Exactly solvable pieces for the SU(6) Heisenberg model on the face-centred cubic lattice

SU(6) spins, each with six colours, sit on the infinite face-centred cubic lattice. Its 3D cell has one site (A), and A(1,0,0) is A shifted by (1,0,0) cells. Each cell's six bonds are equivalent, with J = 1: A–A(1,0,0), A–A(0,1,0), A–A(0,0,1), A–A(1,−1,0), A–A(1,0,1), A–A(0,1,1).
H = Σ J Pᵢⱼ counts each bond once, and Pᵢⱼ swaps two sites' colours. Bound the ground-state energy per site, e.

Decimal bounds are rounded outwards (lower ones down, upper ones up). Gaps and percentages come from the printed numbers.

Let p be the mean of ⟨P⟩ over the bonds. There are 6 bonds per site, so e = 6p. An operator inequality on a small piece, averaged over its symmetry copies, constrains p in any state. Minimizing e under such constraints gives a lower bound. A piece's sites are numbered as listed. The sum C of all swaps within a set equals Σ (column − row) over the boxes of its Young diagram, which has at most six rows, and subsets' diagrams combine by the Littlewood–Richardson rule. Diagrams are given by row lengths, in the order of the C terms.

Single bonds allow −1 ≤ p ≤ 1, so e ≥ −6, with the optimum p = −1.

Stars.
(a) On the twelve-arm star {A, A(1,0,0), A(−1,0,0), A(0,1,0), A(0,−1,0), A(0,0,1), A(0,0,−1), A(1,−1,0), A(−1,1,0), A(1,0,1), A(−1,0,−1), A(0,1,1), A(0,−1,−1)}, P₁₂+P₁₃+P₁₄+P₁₅+P₁₆+P₁₇+P₁₈+P₁₉+P₁,₁₀+P₁,₁₁+P₁,₁₂+P₁,₁₃ = C(1…13) − C(2…13) has minimum −5, at [3,3,2³,1] [3,3,2³] (C = −17, −12), [3³,2,1,1] [3³,2,1] (C = −14, −9), [4,2⁴,1] [4,2⁴] (C = −15, −10) and others, and next −4. Its twelve bonds give 12p ≥ −5, which the last optimum's −12 violates.
By (a), e = (1/2)(12p) ≥ −5/2, now at p = −5/12.

Simplices gain nothing, as p = −5/12 still satisfies the one inequality kept for these pieces: 3p ≥ −3, from equal weights on the triangle {A, A(1,0,0), A(0,0,−1)}.

Complete multipartite pieces gain nothing, as p = −5/12 still satisfies the one inequality kept for these pieces: 4p ≥ −4, from equal weights on the square {A, A(1,0,0), A(0,1,0), A(0,0,−1)} (opposite corners first).

Pieces with weighted inner bonds gain nothing, as p = −5/12 still satisfies both inequalities kept for these pieces: −3p ≥ −3, from weights 1 (2–3) and −2 (1–2, 1–3) on the triangle {A, A(1,0,0), A(0,1,0)}; and 3p ≥ −3, from weights 2 (1–2, 1–3) and −1 (2–3) on the triangle {A, A(1,0,0), A(0,1,0)}.

Trial states give upper bounds.
A group of n sites, antisymmetrized in n colours, has P = −1 inside. Between groups of n and m sites with s colours in common, ⟨P⟩ = s/(nm).
Colour {A, A(0,0,−1), A(−1,0,−1), A(0,−1,−1), A(1,−1,−1)} with 1,2,3,4,5 and {A(0,−1,2), A(0,0,3), A(1,−1,2), A(0,−1,3), A(1,−1,3)} with 1,2,3,4,6, and repeat by (2,−1,−1), (1,0,2) and (0,2,0). Then p = (16 × (−1) + 32 × 4/25 + 12 × 1/5)/60 = −53/375, so e ≤ −106/125 = −0.848.
Colour {A, A(1,0,0), A(0,−1,0), A(0,0,−1), A(1,−1,0), A(0,−1,−1)} with 1,2,3,4,5,6, and repeat by (1,0,2), (1,−1,−1) and (0,2,0). Then p = (11 × (−1) + 25 × 1/6)/36 = −41/216, so e ≤ −41/36 < −1.1388.
Random colours have e = 1, and the second state gains 77/36 on that.

Each row keeps the pieces above it, except in the last column. Gaps run from the exact fractions above to the −41/36 of the second state, relative to that gain.
pieces added | inequalities kept for these pieces (the strongest for each left side) | e ≥ | gap | e ≥ from these and single bonds
single bonds | 2 | −6.0000 | 227% | −6.0000
stars | 1 | −2.5000 | 64% | −2.5000
simplices | 1 | −2.5000 | 64% | −6.0000
complete multipartite pieces | 1 | −2.5000 | 64% | −6.0000
pieces with weighted inner bonds | 2 | −2.5000 | 64% | −6.0000

So −2.5000 ≤ e ≤ −1.1388.

With unweighted pieces alone, the bound depends on the number of colours as follows:
colours | inequalities that decide | e ≥
2 | 3p ≥ 0 (triangle) | 0
3 | 12p ≥ −2 (twelve-arm star) | −1
4 | 12p ≥ −3 (twelve-arm star) | −3/2
5 | 12p ≥ −4 (twelve-arm star) | −2
6 | 12p ≥ −5 (twelve-arm star) | −5/2
8 | 12p ≥ −7 (twelve-arm star) | −7/2